Two strictly correlated electrons in a dot of 13 squares

In the continuous plane, the density ρ is constant on unit squares, listed with their lowest corners: A (1,0) 0.15, B (2,0) 0.35, C (0,1) 0.1, D (1,1) 0.2, E (2,1) 0.2, F (3,1) 0.1, G (0,2) 0.15, H (1,2) 0.35, J (2,2) 0.15, K (3,2) 0.1, L (4,2) 0.05, M (3,3) 0.05, P (4,3) 0.05. Pairs at distance d repel with w = 1/√(d² + 1). V is the least mean repulsion of any plan, a joint distribution of the 2 positions with density ρ.

Bounds on V are rounded outwards (lower ones down, upper ones up), and the constant κ is rounded up. Gaps come from the printed numbers.

With ∫rρ = (4.25, 3.5) and ∫r²ρ ≈ 19.13, the mean d² of a pair is at most about 2(19.13 − 30.31/2) = 7.95, which would need a fixed centre of mass. As w is falling and convex in d², V ≥ 0.334.

A plan on cell centres becomes a continuous one, with the same distances, when all particles slide together across their cells. This one gives V ≤ 0.387:
probability | cells | d² | repulsion, rounded
0.15 | AJ | 5 | 0.4082
0.35 | BH | 5 | 0.4082
0.1 | CF | 9 | 0.3162
0.1 | DK | 5 | 0.4082
0.05 | DL | 10 | 0.3015
0.05 | DM | 8 | 0.3333
0.15 | EG | 5 | 0.4082
0.05 | EP | 8 | 0.3333

For a lower bound, take any plan and round each coordinate up or down at random, independently and without bias, to a mesh of spacing h. That adds a variance of h²/6 on average, so if w″ ≤ κ the repulsion rises by at most κh²/6 for each pair and axis, or κh²/3 in all. Here w″ peaks at d² = 1.5, and κ = 0.203 suffices. Whatever the plan, each cell's weight goes equally to its corners, giving node occupations m. So for any potential u on the nodes, the rounded plan costs at least the mesh bound, Σmu + min(repulsion − Σu), minimized over all their configurations. For h = 1, with an optimal u rounded:
y = 0, x = 1, 2, 3: m = 0.0375, 0.125, 0.0875; u = 0.141, 0.18, 0.141
y = 1, x = 0, 1, 2, 3, 4: m = 0.025, 0.1125, 0.225, 0.1625, 0.025; u = 0.133, 0.24, 0.311, 0.236, 0.129
y = 2, x = 0, 1, 2, 3, 4, 5: m = 0.0625, 0.2, 0.225, 0.1375, 0.0625, 0.0125; u = 0.148, 0.279, 0.374, 0.275, 0.144, 0.049
y = 3, x = 0, 1, 2, 3, 4, 5: m = 0.0375, 0.125, 0.125, 0.075, 0.0625, 0.025; u = 0.129, 0.204, 0.243, 0.2, 0.129, 0.034
y = 4, x = 3, 4, 5: m = 0.0125, 0.025, 0.0125; u = 0.097, 0.063, 0
Rounded down, Σmu is 0.4660 and the minimum is −0.1068, with particles at (2, 0) and (2, 2).

Finer meshes, with upper bounds from sliding plans across cells of side h (the best of which stands for V in gap/V), give
h | nodes | mesh bound | κh²/3, rounded up | V ≥ | V ≤ | gap/V | time
1 | 23 | 0.359 | 0.068 | 0.291 | 0.387 | 26% | 0.01 s
1/2 | 71 | 0.3657 | 0.0170 | 0.3487 | 0.3752 | 7.2% | 0.02 s
1/3 | 145 | 0.3672 | 0.0076 | 0.3596 | 0.3720 | 3.4% | 0.04 s
1/4 | 245 | 0.3680 | 0.0043 | 0.3637 | 0.3707 | 1.9% | 0.1 s
1/6 | 523 | 0.36871 | 0.00188 | 0.36683 | 0.36975 | 0.79% | 0.4 s
1/8 | 905 | 0.36885 | 0.00106 | 0.36779 | 0.36953 | 0.47% | 1 s

Averages over the finest plan (uncertified):
one electron in | its partner's position | distance
A, around (1.5, 0.5) | (2.6, 2.6) | 2.4
B, around (2.5, 0.5) | (1.5, 2.6) | 2.4
C, around (0.5, 1.5) | (2.9, 1.9) | 2.5
D, around (1.5, 1.5) | (4.0, 2.6) | 2.8
E, around (2.5, 1.5) | (1.0, 2.5) | 2.6
F, around (3.5, 1.5) | (1.1, 1.9) | 2.5
G, around (0.5, 2.5) | (2.6, 1.3) | 2.5
H, around (1.5, 2.5) | (2.6, 0.6) | 2.4
J, around (2.5, 2.5) | (1.5, 0.5) | 2.4
K, around (3.5, 2.5) | (1.2, 1.3) | 2.6
L, around (4.5, 2.5) | (1.6, 1.7) | 3.0
M, around (3.5, 3.5) | (1.9, 1.1) | 2.9
P, around (4.5, 3.5) | (2.0, 1.6) | 3.2